Extending a lower bound as orbitals are added: 8 electrons in 6 orbitals of formamidine

Formamidine (CH₄N₂, SMILES NC=N, with its heavy atoms numbered from the left). Bond lengths in Å: C–N3 1.26; C–H6 1.09. We keep 8 electrons in 6 localized RHF/cc-pVDZ orbitals, and freeze the other 16. Filled in the mean field: 1 = σ(C–H6), 2 = sp(N3), 3 = p(N1), 4 = π(C–N3). Empty: 5 = πx*(C–N3), 6 = σ*(C–H6).

Let a_p and b_p remove an up and a down electron from orbital p, and E_pq = a_p†a_q + b_p†b_q. Then H = Σ h_pq E_pq + ½ Σ (pq|rs) (E_pq E_rs − δ_qr E_ps) is defined by these rounded integrals, with h_pq = h_qp and (pq|rs) = (qp|rs) = (rs|pq). Any others are set to zero. That can drop small repulsion integrals, apart from their mean field, which we add to h. With that and the rounding, this H is only a model of the active space. Energies are in millihartree.
h11 = −3267, h22 = −3179, h33 = −2603, h44 = −3139, h55 = −2834, h66 = −2369, h12 = −29, h13 = −2, h16 = −320, h23 = −2, h26 = 29, h34 = −61, h35 = −181, h45 = 29, h56 = 2
(11|11) = 714, (11|22) = 280, (11|33) = 291, (11|44) = 356, (11|55) = 429, (11|66) = 646, (22|22) = 735, (22|33) = 210, (22|44) = 499, (22|55) = 435, (22|66) = 287, (33|33) = 613, (33|44) = 264, (33|55) = 344, (33|66) = 290, (44|44) = 524, (44|55) = 483, (44|66) = 359, (55|55) = 518, (55|66) = 429, (66|66) = 639
(14|14) = 13, (15|15) = 30, (16|16) = 154, (24|24) = 40, (25|25) = 33, (35|35) = 50, (45|45) = 134, (56|56) = 22
(11|12) = −17, (11|16) = 15, (11|26) = 19, (11|34) = 26, (11|35) = 42, (11|45) = 97, (22|12) = 12, (22|16) = 36, (22|26) = −44, (22|34) = −31, (22|35) = 55, (22|45) = −144, (33|16) = 47, (33|35) = −95, (33|45) = 54, (44|16) = 70, (44|26) = −11, (44|34) = −10, (44|35) = 58, (44|45) = −58, (55|16) = 98, (55|35) = 45, (55|45) = 16, (66|12) = −13, (66|26) = 21, (66|34) = 25, (66|35) = 41, (66|45) = 91
(14|15) = 19, (14|56) = 14, (15|46) = 13, (15|56) = 23, (16|34) = 10, (16|35) = 15, (16|45) = 35, (24|25) = −34, (26|45) = 18, (34|45) = 32, (46|56) = 13

We have numbered the empty orbitals roughly in order of falling occupation, from a preliminary diagonalization of the whole active space. We begin with orbitals 1 to 5, dropping every term of H that has another, and then bring back orbital 6. H, E₀, the operators and the sums over orbitals always refer to the orbitals kept so far.

E₀ is the lowest energy of this finite-basis H for 8 electrons with total spin 0. ⟨H⟩ is linear in the moments γ_pq = ⟨E_pq⟩ and Γ(pq|rs) = ⟨E_pq E_rs⟩ − δ_qr γ_ps, the spin-free one- and two-electron reduced density matrices (RDMs). As H is real, we can take the state to be real, with γ_pq = γ_qp and Γ(pq|rs) = Γ(rs|pq) = Γ(qp|sr). Minimizing ⟨H⟩ over all values of the moments that meet a chosen set of necessary conditions is a semidefinite program, and gives a lower bound (the variational 2-RDM method, or bootstrap).

Our operators are the excitations E_pq, the triplet excitations M_pq = √6 b_p†a_q, the singlet pairs S_pq = b_q a_p + b_p a_q, the triplet pairs T_pq = √6 a_q a_p, the hole pairs S† and T†, and c_p = √2 a_p and c†. The square roots only clear fractions. Averaging a state over all directions of its spin leaves γ and Γ unchanged, so we always do so, for trial states too. Then γ and Γ determine the averages of our operators' products. Normal ordering gives
⟨E_pq†E_rs⟩ = δ_pr γ_qs + Γ(qp|rs)
⟨M_pq†M_rs⟩ = 3δ_pr γ_qs − Γ(qp|rs) − 2Γ(qs|rp)
⟨S_pq†S_rs⟩ = Γ(pr|qs) + Γ(ps|qr)
⟨T_pq†T_rs⟩ = Γ(pr|qs) − Γ(ps|qr)
For holes, add 2δ_pq w_rs + 2δ_rs w_pq − δ_ps w_rq − δ_rq w_ps to each Γ(pq|rs), where w = δ − γ.

The N-representability conditions that we impose are:
- Sum rules, two for the number of electrons and one for the total spin: Σ γ_pp = 8, Σ_r Γ(pq|rr) = 7γ_pq and Σ_r Γ(pr|rq) = −2γ_pq.
- Box bounds: 0 ≤ γ_pp ≤ 2, 0 ≤ Γ(pp|qq) ≤ 4, and any other γ is within ±1 and Γ within ±2.
- ⟨A†A⟩ ≥ 0 for each single operator A above.
- The square O†O has ⟨O†O⟩ ≥ 0 for every real combination O of the operators in a chosen basis, so that their moment matrix ⟨A†B⟩ is positive semidefinite. It has a block for each type of operator, and the constant 1 counts as type E. Complete blocks give the P (S, T), Q (S†, T†) and G (E, M) conditions. With only two holes, as at the start, Q alone would already be exact.

This H is small enough to diagonalize, so we do that first. To make a trial state, we take the main kets of the exact lowest state, and optimize and round their amplitudes. This trial state, which we don't normalize, gives an upper bound. In its kets, pq creates the singlet pair a_p†b_q† + a_q†b_p†, and pp creates a_p†b_p†.
ψ = 200|11 22 33 44⟩ − 32|11 22 33 55⟩ − 8|11 22 44 55⟩ + 5|11 22 33 45⟩ − 5|11 33 44 55⟩ − 4|11 22 34 55⟩ − 3|22 33 44 55⟩
Its energy is U ≈ −14320.697, and its correlation energy, counted from its first ket, is 25. The orbitals hold 2.00, 2.00, 2.00, 1.95 and 0.06 electrons, each rounded separately. By the gap we mean U minus the lower bound, and by a gain or loss a rise or fall of the lower bound. We also solve with complete blocks beforehand, and use that bound and E₀ to judge our progress and decide when to stop.

We start with the operators that act only within orbitals {4, 5}:
Block E: 1, E44, E45, E54, E55
Block M: M44, M45, M54, M55
Block S: S44, S45, S55
Block S†: S44†, S45†, S55†
Block T: T45
Block T†: T45†
Block c: c4, c5
Block c†: c4†, c5†
The bound is then −17859.

At each step we look for single operators or small groups that would rule out the current minimizer, and shortlist them, mainly by cheap estimates that use ψ. We try each candidate by solving again, and keep the one that raises the bound most per operator. Those that we show or work through are picked afterwards: the winner, and a sample that favours large gains and violations. Choices are made before rounding, and ties or very near ties are broken arbitrarily. Gains, losses and computed bounds follow from the rounded gaps, so a very small gain or loss shows as zero. Moments, matrix entries, weights and other diagnostics are each rounded from unrounded values, so they can disagree in the last digits, or show as zero when small. Numbers are computed in floating point unless they are called proved. Proved bounds are rounded outwards, and the windows between them come from the printed numbers, as do percentages. By the minimizer we mean the optimal moments, taken near their analytic centre if they aren't unique.

In tables, O combines the new operators, and perhaps some already in the basis, so that its square has a negative average at the minimizer.

Steps 1 to 14, showing only what we keep:
step | gap | add | O | ⟨O†O⟩ | in ψ | gain
1 | 3538 | E22 | E45 − 0.8 E22 + 0.6 E44 | −3.7 | 0.25 | 942
2 | 2596 | E43 | E43 + E45 | −5.6 | 0.10 | 555
3 | 2041 | M33, M35 | M33 + M35 | −17 | <0.1 | 798
4 | 1243 | S22† | S22† − S45† | −8.0 | 0 | 282
5 | 961 | M34 | M33 + M34 | −11 | <0.1 | 260
6 | 701 | M11 | M11 − M45 | −7.8 | 0.15 | 211
7 | 490 | S11† | S11† + S45† | −8.0 | 0.01 | 162
8 | 328 | M21 | M11 + M21 | −12 | <0.1 | 132
9 | 196.4 | M53 | M35 − 0.6 M53 | −5.1 | 1.8 | 95.6
10 | 100.8 | E35 | E35 + 0.7 E22 − 0.5 E44 | −2.4 | 0.21 | 53.2
11 | 47.6 | S12† | S11† + S12† | −4.0 | <0.01 | 34.1
12 | 13.47 | S34† | S34† + 0.7 S44† | −0.13 | 0.033 | 4.11
13 | 9.36 | E13 | E13 − E55 | −3.1 | 0.11 | 3.87
14 | 5.49 | E23 | E23 − E55 | −3.1 | 0.11 | 3.75

With 15 operators added, the gap is 1.736. We stop here to keep the program small. We try removing each operator in turn, and drop 9 that add little. We keep these, with a gap of 1.736:
Block E: 1, E13, E22, E23, E35, E43, E44, E45, E54, E55
Block M: M11, M21, M33, M34, M35, M44, M45, M53, M54, M55
Block S†: S11†, S12†, S22†, S34†, S44†, S45†, S55†

The sum-of-squares certificate for the conditions that we chose, rounded to rational numbers and verified in exact arithmetic, proves E₀ ≥ −14322.434.

With the trial state, we have proved −14322.434 ≤ E₀ ≤ −14320.697, a window of 1.737, or 6.9% of ψ's correlation energy. Our earlier diagonalization gave E₀ ≈ −14320.754, so the lower bound is off by 1.680 and the upper by 0.057.

Now bring back orbital 6, σ*(C–H6). That can lower E₀, so the last lower bound need not hold.

As before, we first diagonalize H, solve with complete blocks, and make a trial state:
ψ = 200|11 22 33 44⟩ − 32|11 22 33 55⟩ − 17|22 33 44 66⟩ − 7|11 22 44 55⟩ + 5|11 22 33 45⟩ − 5|11 33 44 55⟩ − 4|11 22 34 55⟩ + 3|14 22 33 56⟩ − 3|22 33 44 55⟩ + 3|22 33 55 66⟩ − 2|11 26 33 45⟩ − 2|16 22 35 44⟩ + |11 26 33 55⟩ − |16 22 33 45⟩
Its energy is U ≈ −14336.809, and its correlation energy, counted from its first ket, is 41. The orbitals hold 1.98, 2.00, 2.00, 1.95, 0.06 and 0.02 electrons, each rounded separately.

With the basis that we have, the bound is −17080.

No operator in the basis acts on the new orbital yet. So for as long as box bounds account for over 30% of the gap, we try whole classes of operators that do, and keep the class that gains most per operator if it closes at least a fifth of the gap. The gap is 2743.
The off-diagonal moments that lower the minimizer's energy most, relative to ψ, are Γ(16|55) = −2 (0.00 in ψ; coefficient 196 in ⟨H⟩, counting every term with this moment), Γ(16|16) = −2 (−0.17 in ψ; coefficient 154 in ⟨H⟩) and Γ(16|44) = −2 (0.00 in ψ; coefficient 140 in ⟨H⟩).
add | gain
E16, E26, E36, E46, E56 | 1462
E16, E26, E36, E46, E56, E61, E62, E63, E64, E65, E66 | 2104
E61, E62, E63, E64, E65 | 1128
M16, M26, M36, M46, M56 | 677
M16, M26, M36, M46, M56, M61, M62, M63, M64, M65, M66 | 1728
M61, M62, M63, M64, M65 | 523
S16, S26, S36, S46, S56, S66 | 425
S16†, S26†, S36†, S46†, S56†, S66† | 1242
T16, T26, T36, T46, T56 | 62
T16†, T26†, T36†, T46†, T56† | 55
We keep E16, E26, E36, E46 and E56.

The gap is 1281.
Off the diagonal, the energy is lowered most by Γ(45|66) = −2 (0.00 in ψ; coefficient 182 in ⟨H⟩), Γ(16|16) = −2 (−0.17 in ψ; coefficient 154 in ⟨H⟩), Γ(16|33) = −2 (0.00 in ψ; coefficient 94 in ⟨H⟩) and Γ(11|35) = −1.91 (0.00 in ψ; coefficient 84 in ⟨H⟩).
add | gain
E61, E62, E63, E64, E65 | 474
E61, E62, E63, E64, E65, E66 | 642
M16, M26, M36, M46, M56 | 496
M16, M26, M36, M46, M56, M61, M62, M63, M64, M65, M66 | 924
M61, M62, M63, M64, M65 | 210
S16, S26, S36, S46, S56, S66 | 175
S16†, S26†, S36†, S46†, S56†, S66† | 793
T16, T26, T36, T46, T56 | 85
T16†, T26†, T36†, T46†, T56† | 22
We keep S16†, S26†, S36†, S46†, S56† and S66†.

The dual solution is a certificate: it writes ⟨H⟩ as the bound plus nonnegative terms, such as weighted squares. A term's slack is its value in ψ, so the slacks add up to the gap and show where the bound, or ψ, falls short. In a tight certificate, an operator's square can therefore have a large weight only if the operator nearly annihilates ψ. A certificate's split into squares isn't unique, so squares that we quote in different places can come from different splits.

The gap is 488.
Slack in each block or other part of the certificate, leaving out any that rounds to zero: box bounds 380, single operators 3, E 26, M 3, S† 76.
Terms with most slack, taking at most one from each block: 46(2 + Γ(15|56)) has 92; 30(2 + Γ(16|35)) has 59.
Off the diagonal, the energy is lowered most by γ16 = 0.23 (0.00 in ψ; coefficient −640 in ⟨H⟩), Γ(45|66) = −0.53 (0.00 in ψ; coefficient 182 in ⟨H⟩) and Γ(15|56) = −2 (0.00 in ψ; coefficient 46 in ⟨H⟩).
add | gain
E61, E62, E63, E64, E65 | 145
E61, E62, E63, E64, E65, E66 | 183
M16, M26, M36, M46, M56 | 315
M16, M26, M36, M46, M56, M61, M62, M63, M64, M65, M66 | 359
M61, M62, M63, M64, M65 | 185
S16, S26, S36, S46, S56, S66 | 46
T16, T26, T36, T46, T56 | 13
T16†, T26†, T36†, T46†, T56† | 3
We keep M16, M26, M36, M46 and M56.

The gap is 173.2.
Terms with most slack: 30(2 + Γ(16|35)) has 59; 20(2 + Γ(16|43)) has 40; the square of S11† + 0.5 S16† + 0.47 S66† + 0.34 S55† + … with weight 40 has 39.
Off the diagonal, the energy is lowered most by Γ(16|35) = −2 (−0.04 in ψ; coefficient 30 in ⟨H⟩), Γ(14|65) = −2 (0.00 in ψ; coefficient 28 in ⟨H⟩), Γ(56|56) = −1.85 (0.00 in ψ; coefficient 22 in ⟨H⟩) and Γ(16|43) = −2 (0.00 in ψ; coefficient 20 in ⟨H⟩).
add | gain
E61, E62, E63, E64, E65 | 130.2
E61, E62, E63, E64, E65, E66 | 135.0
M61, M62, M63, M64, M65 | 39.0
M61, M62, M63, M64, M65, M66 | 44.4
S16, S26, S36, S46, S56, S66 | 2.3
T16, T26, T36, T46, T56 | 0.1
T16†, T26†, T36†, T46†, T56† | 1.0
We keep E61, E62, E63, E64 and E65.

Steps 1 to 4, showing only what we keep:
step | gap | add | O | ⟨O†O⟩ | in ψ | gain
1 | 43.0 | E33 | E45 − 0.8 E33 + 0.7 E22 + 0.2 E54 | −0.10 | 0.034 | 11.7
2 | 31.3 | E15 | E15 − E46 | −4.0 | <0.01 | 11.2
3 | 20.06 | S14† | S14† + 0.9 S36† | −0.27 | 0.005 | 5.55
4 | 14.51 | E53 | E35 + 0.9 E16 + 0.2 E61 + 0.1 E53 | −0.028 | 0.026 | 2.60

If a square averages to −v at the minimizer, forcing it up to zero should raise the bound by about kv²/2, where k is its stiffness. A new operator often gains more than that, since it allows other squares too. One extra solve gives the stiffness of every square: 1/k = gᵀ(∇²Φ)⁻¹g, where g is the gradient of that average with respect to the independent moments, and Φ = −μ Σ log det is the interior-point solver's barrier, summed over the blocks and scalar inequalities, at the central path's point with μ = gap/200.

Step 5. The gap is 11.91. We try 32 candidates, and show 13.
Slack by part: single operators 1.0, E 5.1, M 3.0, S† 2.8.
Terms with most slack: the square of M56 − 0.29 M46 + 0.06 M34 + 0.03 M44 + … with weight 35 has 1.5; the square of E16 + 0.74 E45 − 0.71 E22 + 1.14 + … with weight 121 has 1.4; the square of S14† + 0.13 S36† + 0.11 S56† − 0.03 S11† + … with weight 120 has 1.3.
(a) The minimizer has Γ(26|43) = 0.18 (0.00 in ψ; coefficient 0 in ⟨H⟩), γ22 = 1.99, γ66 = 0.03, Γ(22|33) = 3.97, Γ(23|32) = −1.98, Γ(23|46) = −0.09, Γ(44|66) = 0.02 and Γ(46|64) = −0.01. For O = M32 + 0.9 M46,
⟨O†O⟩ = [3γ22 − 2Γ(22|33) − Γ(23|32)] + 0.81[3γ66 − 2Γ(44|66) − Γ(46|64)] − 1.8[Γ(23|46) + 2Γ(26|43)] = 0.01 + 0.05 − 0.49 = −0.43, against 0.015 in ψ.
Adding M32 would give the enlarged matrix the lowest eigenvalue −0.23, whose eigenvector's square has stiffness 0.15, which suggests a gain of less than 0.01. It gains 0.40.
(b) The minimizer has Γ(16|16) = −0.22 (−0.17 in ψ; coefficient 154 in ⟨H⟩) and Γ(15|56) = −0.012 (0.000 in ψ; coefficient 46 in ⟨H⟩). For A = M16, B = M55 and C = M61,
⟨A†A⟩ = 3γ66 − 2Γ(11|66) − Γ(16|61) = 0.074
⟨A†B⟩ = −2Γ(15|56) − Γ(16|55) = 0.034, ⟨B†B⟩ = 3γ55 − 3Γ(55|55) = 0.019
⟨A†C⟩ = −3Γ(16|16) = 0.67, ⟨B†C⟩ = −2Γ(15|56) − Γ(16|55) = 0.03, ⟨C†C⟩ = 3γ11 − 2Γ(11|66) − Γ(16|61) = 5.90
So O = A − 0.7B − 0.1C has ⟨O†O⟩ = −0.035, against 0.0049 in ψ.
Adding M61 would give eigenvalue −0.040 and stiffness 8.7, so we expect 0.01. It gains 1.63.
Gains from other candidates: E31 → 0.15; E34 → 0.92; E41 → 1.50; E51 → 0.68; M22 → 1.47; M66 → 1.47; S15 and S46 → 0.20; S24† → 0.43; T16† and T45† → 0.44; T24† and T25† → 0.45; T24† and T36† → 0.43.
We keep M61, which moves an electron from σ(C–H6) to σ*(C–H6) and flips its spin. To see why M16 and M61 go together, note that M16|22 33 44 66⟩ = −M61|11 22 33 44⟩. These kets have amplitudes −17 and 200 in ψ, so they cancel in M16 − 0.085 M61. Its square averages to 0.0015 in ψ, against 0.044 for M16 alone. The new certificate has M61 in the square of M16 + 0.52 M11 − 0.24 M55 − 0.11 M61 + …, with weight 89, and its cross terms with M61 supply 57 of the coefficient 154 of Γ(16|16) in ⟨H⟩.

Step 6. The gap is 10.28. We try 32 candidates, and show 14.
(a) The minimizer has Γ(35|35) = −0.119 (−0.07 in ψ; coefficient 50 in ⟨H⟩), Γ(34|34) = 0 (0.011 in ψ; coefficient 0 in ⟨H⟩), Γ(33|33) = 1.980 (1.995 in ψ), γ33 = 1.990, γ44 = 1.937, γ55 = 0.08, Γ(44|44) = 1.928, Γ(45|45) = −0.316 and Γ(55|55) = 0.07. For O = S33† + 0.8 S44† + 0.2 S55†,
⟨O†O⟩ = [4 − 4γ33 + 2Γ(33|33)] + 0.64[4 − 4γ44 + 2Γ(44|44)] + 0.04[4 − 4γ55 + 2Γ(55|55)] + 3.2Γ(34|34) + 0.8Γ(35|35) + 0.64Γ(45|45) = 0.000 + 0.069 + 0.153 + 0.000 − 0.095 − 0.202 = −0.075, against 0.0055 in ψ.
Adding S33† would give eigenvalue −0.051 and stiffness 0.0077, so we expect less than 0.01. It gains 1.25.
(b) The minimizer has Γ(14|36) = 0.050 (0.00 in ψ; coefficient 0 in ⟨H⟩), γ11 = 1.97, γ66 = 0.028, Γ(14|41) = −1.93 and Γ(36|63) = −0.028. For O = E36 − 0.7 E41,
⟨O†O⟩ = [γ66 + Γ(36|63)] + 0.49[γ11 + Γ(14|41)] − 1.4Γ(14|36) = 0.000 + 0.020 − 0.070 = −0.050, against 0.027 in ψ.
Adding E41 would give eigenvalue −0.049 and stiffness 13, so we expect 0.02. It gains 1.80.
(c) The minimizer has Γ(26|43) = 0.19 (0.00 in ψ; coefficient 0 in ⟨H⟩), γ22 = 1.99, Γ(22|33) = 3.97, Γ(23|32) = −1.98, Γ(23|46) = −0.09, Γ(44|66) = 0.02 and Γ(46|64) = −0.01. For O = M32 + 0.9 M46,
⟨O†O⟩ = [3γ22 − 2Γ(22|33) − Γ(23|32)] + 0.81[3γ66 − 2Γ(44|66) − Γ(46|64)] − 1.8[Γ(23|46) + 2Γ(26|43)] = 0.01 + 0.04 − 0.52 = −0.47, against 0.015 in ψ.
Adding M32 would give eigenvalue −0.24 and stiffness 0.48, so we expect 0.01. It gains 0.40.
Gains from other candidates: E32 → 0.37; E34 → 0.94; M22 → 1.12; M66 → 1.12; S15 and S46 → 0.14; S16, S44 and S55 → 0.10; S13† → 0.21; S24† → 0.43; T16† and T45† → 0.24; T23† and T24† → 0.97; T24† and T36† → 0.42.
We keep E41, which moves an electron from σ(C–H6) to π(C–N3). Since E41 puts an electron into the nearly full π(C–N3), it nearly annihilates ψ, and its square averages to only 0.054 there. The new certificate has E41 in the square of E56 + 0.53 E46 + 0.52 E41 + 0.14 E65 + …, with weight 70, and its cross terms with E41 supply 10 of the coefficient 28 of Γ(14|65) in ⟨H⟩.

Step 7. The gap is 8.48. We try 31 candidates, and show 11.
Slack by part: single operators 0.5, E 4.6, M 2.1, S† 1.3.
Terms with most slack: the square of E56 + 0.58 E46 + 0.52 E41 + 0.38 + … with weight 68 has 1.2; the square of S11† + 0.73 S22† + 0.15 S16† − 0.12 S12† + … with weight 85 has 1.0; the square of M56 − 0.78 M11 − 0.7 M46 + 0.16 M34 + … with weight 14 has 0.7.
(a) The minimizer has Γ(26|43) = 0.20 (0.00 in ψ; coefficient 0 in ⟨H⟩) and Γ(23|46) = −0.10 (0.00 in ψ; coefficient 0 in ⟨H⟩). For A = T24† and B = T36†,
⟨A†A⟩ = 6 − 3γ22 − 3γ44 + Γ(22|44) − Γ(24|42) = 0
⟨A†B⟩ = Γ(23|46) − Γ(26|43) = −0.30, ⟨B†B⟩ = 6 − 3γ33 − 3γ66 + Γ(33|66) − Γ(36|63) = 0.03
So O = A + 0.9B has ⟨O†O⟩ = −0.52, against 0.010 in ψ.
Adding T24† and T36† would give eigenvalue −0.28 and stiffness 19, so we expect 0.74. They gain 0.44.
(b) The minimizer has Γ(46|56) = −0.0193 (0.000 in ψ; coefficient 26 in ⟨H⟩), Γ(44|55) = 0.032, Γ(45|54) = −0.011 and Γ(66|66) = 0.017. For O = S45 + 0.9 S66,
⟨O†O⟩ = [Γ(44|55) + Γ(45|54)] + 1.62Γ(66|66) + 3.6Γ(46|56) = 0.021 + 0.028 − 0.069 = −0.020, against 0.033 in ψ.
Adding S45 and S66 would give eigenvalue −0.011 and stiffness 240, so we expect 0.01. They gain 0.02.
(c) The minimizer has Γ(35|35) = −0.120 (−0.07 in ψ; coefficient 50 in ⟨H⟩), Γ(34|34) = 0 (0.011 in ψ; coefficient 0 in ⟨H⟩), Γ(33|33) = 1.979 (1.995 in ψ), γ33 = 1.989, γ44 = 1.935, γ55 = 0.08, Γ(44|44) = 1.925, Γ(45|45) = −0.318 and Γ(55|55) = 0.07. For O = S33† + 0.8 S44† + 0.2 S55†,
⟨O†O⟩ = [4 − 4γ33 + 2Γ(33|33)] + 0.64[4 − 4γ44 + 2Γ(44|44)] + 0.04[4 − 4γ55 + 2Γ(55|55)] + 3.2Γ(34|34) + 0.8Γ(35|35) + 0.64Γ(45|45) = 0.002 + 0.070 + 0.153 + 0.000 − 0.096 − 0.204 = −0.075, against 0.0055 in ψ.
Adding S33† would give eigenvalue −0.052 and stiffness 0.0066, so we expect less than 0.01. It gains 1.25.
Gains from other candidates: E31 → 0.04; E34 → 0.92; M22 → 0.95; M23 → 0.00; M31 → 0.12; M32 → 0.45; M66 → 0.95; S25† → 0.08.
We keep S33†, which puts a singlet pair into p(N1). Note that S33†|11 22 44 55⟩ = S55†|11 22 33 44⟩. These kets have amplitudes −7 and 200 in ψ, so they cancel in S33† + 0.035 S55†. Its square averages to 0.000034 in ψ, against 0.0047 for S33† alone. The new certificate has S33† in the square of S33† + 0.06 S45† + 0.05 S55† + 0.04 S26† + …, with weight 136, and its cross terms with S33† supply 26 of the coefficient 50 of Γ(35|35) in ⟨H⟩.

Step 8. The gap is 7.23. We try 32 candidates, and show 8.
Off the diagonal, the energy is lowered most by Γ(22|45) = 0.103 (0.081 in ψ; coefficient −288 in ⟨H⟩), Γ(16|44) = −0.035 (−0.001 in ψ; coefficient 140 in ⟨H⟩), Γ(16|33) = −0.04 (0.00 in ψ; coefficient 94 in ⟨H⟩) and Γ(16|22) = −0.04 (0.00 in ψ; coefficient 72 in ⟨H⟩).
add | lowest eigenvector of the enlarged matrix | eigenvalue −v | eigenvector's square in ψ | k | kv²/2 | gain
E31 | 0.7 E31 − 0.6 E35 + 0.4 E45 + 0.1 E56 + … | −0.037 | 0.0024 | 1.7 | <0.01 | 0.10
E32 | 0.7 E46 + 0.7 E32 + 0.09 E65 − 0.03 E23 + … | −0.092 | 0.0029 | 24 | 0.10 | 0.41
M22 | 0.7 M22 + 0.6 M45 − 0.2 M55 − 0.2 M34 + … | −0.025 | 0.0024 | 790 | 0.25 | 0.96
E34 | 0.7 E26 − 0.7 E34 + 0.05 E22 − 0.05 E44 + … | −0.19 | 0.002 | 43 | 0.78 | 0.96
E51 | 0.6 E56 + 0.5 E46 + 0.5 E15 + 0.06 E51 + … | −0.0055 | 0.010 | 4500 | 0.07 | 0.41
M32 | 0.7 M32 + 0.7 M46 − 0.08 M56 − 0.03 M55 + … | −0.27 | 0.008 | 5.4 | 0.20 | 0.42
S24† | 0.7 S24† − 0.7 S36† − 0.06 S46† − 0.05 S26† + … | −0.094 | 0.0027 | 2.6 | 0.01 | 0.43
T24†, T36† | 0.7 T24† + 0.7 T36† | −0.28 | 0.006 | 19 | 0.74 | 0.41
We keep M22, which flips the spin in sp(N3). The new certificate has M22 in the square of M22 − 0.63 M11 + 0.62 M45 − 0.15 M55 + …, with weight 39, and its cross terms with M22 supply 23 of the coefficient 33 of Γ(25|52) in ⟨H⟩.

Step 9. The gap is 6.27. We try 31 candidates, and show 11.
Terms with most slack: the square of E56 + 0.51 E41 + 0.31 E15 + 0.2 E46 + … with weight 69 has 1.2; the square of S11† + 0.64 S22† + 0.33 S33† + 0.12 S16† + … with weight 102 has 0.8; the square of M11 − 0.33 M22 − 0.28 M55 − 0.24 M34 + … with weight 69 has 0.6.
(a) The minimizer has Γ(26|43) = 0.17 (0.00 in ψ; coefficient 0 in ⟨H⟩), γ44 = 1.94, γ66 = 0.02, Γ(26|62) = −0.02 and Γ(34|43) = −1.93. For O = E26 − E34,
⟨O†O⟩ = [γ66 + Γ(26|62)] + [γ44 + Γ(34|43)] − 2Γ(26|43) = 0.00 + 0.01 − 0.34 = −0.33, against 0.006 in ψ.
Adding E34 would give eigenvalue −0.17 and stiffness 43, so we expect 0.62. It gains 1.01.
(b) The minimizer has Γ(46|56) = −0.019 (0.000 in ψ; coefficient 26 in ⟨H⟩), Γ(44|55) = 0.024, Γ(45|54) = −0.007 and Γ(66|66) = 0.014. For O = S45 + 0.9 S66,
⟨O†O⟩ = [Γ(44|55) + Γ(45|54)] + 1.62Γ(66|66) + 3.6Γ(46|56) = 0.017 + 0.023 − 0.068 = −0.028, against 0.033 in ψ.
Adding S45 and S66 would give eigenvalue −0.015 and stiffness 660, so we expect 0.07. They gain 0.10.
(c) The minimizer has Γ(14|52) = 0.033 (0.000 in ψ; coefficient 0 in ⟨H⟩). For A = M45, B = M12 and C = M54,
⟨A†A⟩ = 3γ55 − 2Γ(44|55) − Γ(45|54) = 0.173
⟨A†B⟩ = −Γ(12|54) − 2Γ(14|52) = −0.083, ⟨B†B⟩ = 3γ22 − 2Γ(11|22) − Γ(12|21) = 0.06
⟨A†C⟩ = −3Γ(45|45) = 0.96, ⟨B†C⟩ = −Γ(12|45) − 2Γ(15|42) = −0.02, ⟨C†C⟩ = 3γ44 − 2Γ(44|55) − Γ(45|54) = 5.77
So O = A + 0.8B − 0.2C has ⟨O†O⟩ = −0.068, against 0.045 in ψ.
Adding M12 would give eigenvalue −0.059 and stiffness 0.15, so we expect less than 0.01. It gains 0.14.
Gains from other candidates: E14 → 0.27; E31 → 0.22; M23 → 0.02; M25 → 0.01; M31 → 0.02; M32 → 0.33; T23† and T24† → 1.07; T24† and T36† → 0.36.
We keep E34, which moves an electron from π(C–N3) to p(N1). Since E34 puts an electron into the nearly full p(N1), it nearly annihilates ψ, and its square averages to only 0.0043 there. The new certificate has E34 in the square of E45 − 0.86 E22 + 0.33 E34 + 0.17 E16 + 2.69 + …, with weight 177, and its cross terms with E34 supply all of the coefficient 20 of Γ(16|43) in ⟨H⟩.

Step 10. The gap is 5.26. We try 30 candidates, and show 8.
Slack by part: single operators 0.3, E 3.0, M 1.1, S† 0.9.
Off the diagonal, the energy is lowered most by Γ(22|45) = 0.094 (0.081 in ψ; coefficient −288 in ⟨H⟩), Γ(16|44) = −0.025 (−0.001 in ψ; coefficient 140 in ⟨H⟩), Γ(16|33) = −0.029 (−0.002 in ψ; coefficient 94 in ⟨H⟩) and Γ(26|45) = −0.09 (−0.04 in ψ; coefficient 36 in ⟨H⟩).
add | eigenvector | −v | in ψ | k | kv²/2 | gain
E31 | 0.7 E31 + 0.5 E45 − 0.4 E34 + 0.2 E35 + … | −0.037 | 0.0015 | 2.8 | <0.01 | 0.17
E51 | 0.6 E46 + 0.6 E15 + 0.4 E56 + 0.05 E51 + … | −0.0053 | 0.0077 | 50 | <0.01 | 0.25
M14 | 0.6 M14 − 0.6 M22 + 0.5 M33 + 0.09 M35 + … | −0.051 | 0.018 | 0.47 | <0.01 | 0.00
M15 | 0.7 M34 − 0.6 M15 − 0.3 M22 − 0.1 M35 + … | −0.049 | 0.0065 | 0.82 | <0.01 | 0.00
M51 | 0.9 M36 − 0.3 M22 + 0.1 M33 − 0.016 M51 + … | −0.0010 | 0.00062 | 1000 | <0.01 | 0.00
S11, S45, S66 | 0.8 S66 + 0.6 S45 + 0.07 S11 | −0.031 | 0.0036 | 770 | 0.37 | 0.40
S35† | 0.7 S35† + 0.7 S14† + 0.1 S26† − 0.09 S33† + … | −0.032 | 0.0014 | 0.31 | <0.01 | 0.24
T35†, T45† | 0.7 T35† + 0.7 T45† | −0.0086 | 0.00065 | 7000 | 0.26 | 0.33
We keep E51, which moves an electron from σ(C–H6) to πx*(C–N3).

Step 11. The gap is 5.01. We try 31 candidates, and show 8.
add | eigenvector | −v | in ψ | k | kv²/2 | gain
E14 | 0.6 E14 + 0.5 E46 + 0.4 E65 + 0.3 E45 + … | −0.0074 | 0.0080 | 13 | <0.01 | 0.19
E31 | 0.7 E31 + 0.4 E45 − 0.4 E26 − 0.4 E34 + … | −0.037 | 0.0018 | 8.0 | 0.01 | 0.21
M12 | 0.8 M45 + 0.5 M12 + 0.2 M21 − 0.2 M11 + … | −0.037 | 0.016 | 2.2 | <0.01 | 0.14
M14 | 0.6 M14 − 0.6 M22 + 0.5 M33 − 0.2 M45 + … | −0.047 | 0.017 | 0.93 | <0.01 | 0.00
M25, M31 | 0.7 M25 + 0.6 M31 − 0.2 M45 − 0.2 M56 + … | −0.12 | 0.009 | 0.010 | <0.01 | 0.01
M62 | 0.7 M45 + 0.5 M16 + 0.4 M22 + 0.025 M62 + … | −0.0035 | 0.0057 | 1400 | 0.01 | 0.09
S11, S45, S66 | 0.8 S66 + 0.6 S45 + 0.07 S11 | −0.025 | 0.0033 | 690 | 0.22 | 0.31
S35† | 0.7 S35† − 0.6 S12† + 0.3 S14† + 0.08 S11† + … | −0.062 | 0.0011 | 0.015 | <0.01 | 0.23
We keep S35†, which puts a singlet pair into p(N1) and πx*(C–N3).

Step 12. The gap is 4.78. We try 31 candidates, and show 10.
add | eigenvector | −v | in ψ | k | kv²/2 | gain
E31 | 0.7 E31 + 0.6 E35 − 0.3 E26 − 0.1 E34 + … | −0.039 | 0.0015 | 8.4 | 0.01 | 0.29
E32 | 0.7 E32 − 0.7 E15 + 0.2 E16 − 0.09 E45 + … | −0.074 | 0.0026 | 6.2 | 0.02 | 0.01
E52 | 0.9 E46 + 0.3 E15 − 0.2 E13 − 0.06 E52 + … | −0.0075 | 0.011 | 38 | <0.01 | 0.03
M12 | 0.8 M45 + 0.5 M12 − 0.2 M11 + 0.2 M21 + … | −0.033 | 0.015 | 4.8 | <0.01 | 0.15
M14 | 0.5 M22 + 0.5 M45 − 0.5 M14 − 0.4 M33 + … | −0.013 | 0.010 | 0.38 | <0.01 | 0.00
M15 | 0.7 M15 + 0.6 M22 − 0.5 M33 + 0.1 M35 + … | −0.087 | 0.0033 | 0.56 | <0.01 | 0.00
M62 | 0.7 M45 + 0.5 M16 + 0.4 M22 + 0.03 M62 + … | −0.0037 | 0.0056 | 940 | 0.01 | 0.08
S11, S45, S66 | 0.8 S66 + 0.6 S45 + 0.07 S11 | −0.023 | 0.0034 | 750 | 0.20 | 0.30
S11, S66 | S66 + 0.09 S11 | −0.0041 | 0.00023 | 5100 | 0.04 | 0.09
T35†, T45† | 0.7 T35† + 0.7 T45† | −0.0067 | 0.00065 | 13000 | 0.29 | 0.30
We keep E31, which moves an electron from σ(C–H6) to p(N1).

With 33 operators added, the gap is 4.49. We stop here, and accept this gap against the 2.564 that complete blocks would leave. We try removing each operator in turn, and drop 10 that add little. We keep these, with a gap of 4.71:
Block E: all but E11, E12, E13, E14, E21, E23, E24, E25, E32, E42, E52, E63, E64 and E66
Block M: M11, M16, M21, M22, M26, M34, M35, M36, M44, M45, M53, M54, M55, M61
Block S†: all but S13†, S14†, S15†, S23†, S24†, S25†, S46† and S56†

The sum-of-squares certificate for the conditions that we chose, rounded to rational numbers and verified in exact arithmetic, proves E₀ ≥ −14341.52. These are some of its main squares:
weight | operator | slack
306 | E16 + 0.27 E55 + 0.22 E44 − 1 + … | 0.37
289 | E22 + 0.83 E44 + 0.81 E55 − 4.86 + … | 0.40
157 | S11† + 0.09 S66† + 0.06 S12† + 0.05 S26† + … | 0.48
85 | E45 + 0.61 E33 + 0.5 E55 − 2.17 + … | 0.20
50 | S44† + 0.7 S34† − 0.3 S35† − 0.28 S45† + … | 0.03
The sum E44 + E55 counts the electrons in π(C–N3) and πx*(C–N3) together, and that number fluctuates much less than its parts: its variance is 0.0091 in ψ, against 0.11 for E55 alone.

With the trial state, we have proved −14341.52 ≤ E₀ ≤ −14336.80, a window of 4.72, or 12% of ψ's correlation energy. Our earlier diagonalization gave E₀ ≈ −14337.18, so the lower bound is off by 4.34 and the upper by 0.38.

Here is a summary, with the gaps that complete blocks would leave, alone and with the T1 and T2 conditions (⟨O†O + OO†⟩ ≥ 0 for every cubic O):
orbitals | operators kept | gap | with P, Q and G | with T1 and T2 too
5 | 27 | 1.736 | 0.057 | 0.057
6 | 50 | 4.71 | 2.564 | 0.375